Counting the bound states of a well between two plateaus

(a) A particle on the line has H = −d²/dx² + V with V = −(1/4) tanh⁴x + 4 tanh²x + 2 tanh x (ħ²/2m = 1). How many levels E₀ < E₁ < … lie below the continuum? Also enclose the highest of them.
(b) As in (a), with V = −(1/2) tanh⁴x + 4 tanh²x + 2 tanh x.

Bounds are rounded outwards (lower ones down, upper ones up). Gaps and percentages come from the rounded numbers as printed.

(a) Put t = tanh x ∈ (−1, 1), so that t′ = 1 − t² and V = −t⁴/4 + 4t² + 2t, which tends to 7/4 on the left and 23/4 on the right. The continuum starts at 7/4, which is also the min–max value of any level that doesn't exist.

The Rosen–Morse potential V₀ = 6t² + 2t has levels eₙ = 6 − (2 − n)² − 1/(2 − n)² while 2 − n > 1, and a continuum from 4. Since
  V − V₀ + 9/4 = −t⁴/4 − 2t² + 9/4 = (1 − t²)(t²/4 + 9/4) ≥ 0
min–max gives E₁ ≥ 4 − 9/4 = 7/4. So there is at most one level.

Take ψ = φ = e^(−5x/8) (sech x)^(3/2), so that ψ′/φ = −3t/2 − 5/8. Averaging over the normalized φ², (n + 3)⟨tⁿ⁺¹⟩ = n⟨tⁿ⁻¹⟩ − (5/4)⟨tⁿ⟩, so ⟨t⟩ = −5/12, ⟨t²⟩ = 73/192 and ⟨t⁴⟩ = 501/2048. Then
  kinetic = ⟨9t²/4 + 15t/8 + 25/64⟩ = 219/256 − 25/32 + 25/64 = 119/256
  potential = ⟨−t⁴/4 + 4t² + 2t⟩ = −501/8192 + 73/48 − 5/6 = 5131/8192
and E₀ ≤ 119/256 + 5131/8192 = 8939/8192 < 1.0912. That is below 7/4, so the count is exactly one.

For real W(x), integrating ‖ψ′ + Wψ‖² by parts gives H = A†A + U, with A = d/dx + W and U = V + W′ − W². As A†A ≥ 0, E₀ ≥ inf U, and a number lies under U if the difference can be written with no negative term. With W = bt + a, U = −t⁴/4 + (−b² − b + 4)t² + (2 − 2ab)t + b − a², and inf U is largest near a = 0.656 and b = 1.49. For W = 3t/2 + 2/3,
  W′ = 3/2 − 3t²/2 and W² = 9t²/4 + 2t + 4/9
  U = −t⁴/4 + t²/4 + 19/18
  U − 19/18 = t²/4 − t⁴/4 = (1/4)t²(1 − t²) ≥ 0
so E₀ ≥ 19/18 > 1.0555.

So 1.0555 ≤ E₀ ≤ 1.0912, a gap of 5.4% of its binding energy (0.661). Numerically (uncertified) E₀ ≈ 1.08946. On the same scale the lower bound misses it by 5.1%, and the upper by 0.26%.

(b) Put t = tanh x ∈ (−1, 1), so that t′ = 1 − t² and V = −t⁴/2 + 4t² + 2t, which tends to 3/2 on the left and 11/2 on the right. The continuum starts at 3/2, which is also the min–max value of any level that doesn't exist.

The Rosen–Morse potential V₀ = 6t² + 2t has levels eₙ = 6 − (2 − n)² − 1/(2 − n)² while 2 − n > 1, and a continuum from 4. Since
  V − V₀ + 5/2 = −t⁴/2 − 2t² + 5/2 = (1 − t²)(t²/2 + 5/2) ≥ 0
min–max gives E₁ ≥ 4 − 5/2 = 3/2. So there is at most one level.

Take ψ = φ = e^(−3x/4) (sech x)^(3/2), so that ψ′/φ = −3t/2 − 3/4. Averaging over the normalized φ², (n + 3)⟨tⁿ⁺¹⟩ = n⟨tⁿ⁻¹⟩ − (3/2)⟨tⁿ⟩, so ⟨t⟩ = −1/2, ⟨t²⟩ = 7/16 and ⟨t⁴⟩ = 193/640. Then
  kinetic = ⟨9t²/4 + 9t/4 + 9/16⟩ = 63/64 − 9/8 + 9/16 = 27/64
  potential = ⟨−t⁴/2 + 4t² + 2t⟩ = −193/1280 + 7/4 − 1 = 767/1280
and E₀ ≤ 27/64 + 767/1280 = 1307/1280 < 1.0211. That is below 3/2, so the count is exactly one.

With W = bt + a, U = −t⁴/2 + (−b² − b + 4)t² + (2 − 2ab)t + b − a², and inf U is largest near a = 0.671 and b = 1.41. For W = 7t/5 + 2/3,
  W′ = 7/5 − 7t²/5 and W² = 49t²/25 + 28t/15 + 4/9
  U = −t⁴/2 + 16t²/25 + 2t/15 + 43/45
  U − 47/50 = −t⁴/2 + 16t²/25 + 2t/15 + 7/450 = (t + 1/10)²[(t + 1)(3/5 − t/2) + 1/40] + (11t/1500 + 67/7200) ≥ 0
so E₀ ≥ 47/50 = 0.94.

So 0.9400 ≤ E₀ ≤ 1.0211, a gap of 17% of its binding energy (0.481). Numerically (uncertified) E₀ ≈ 1.01898. On the same scale the lower bound misses it by 16%, and the upper by 0.44%.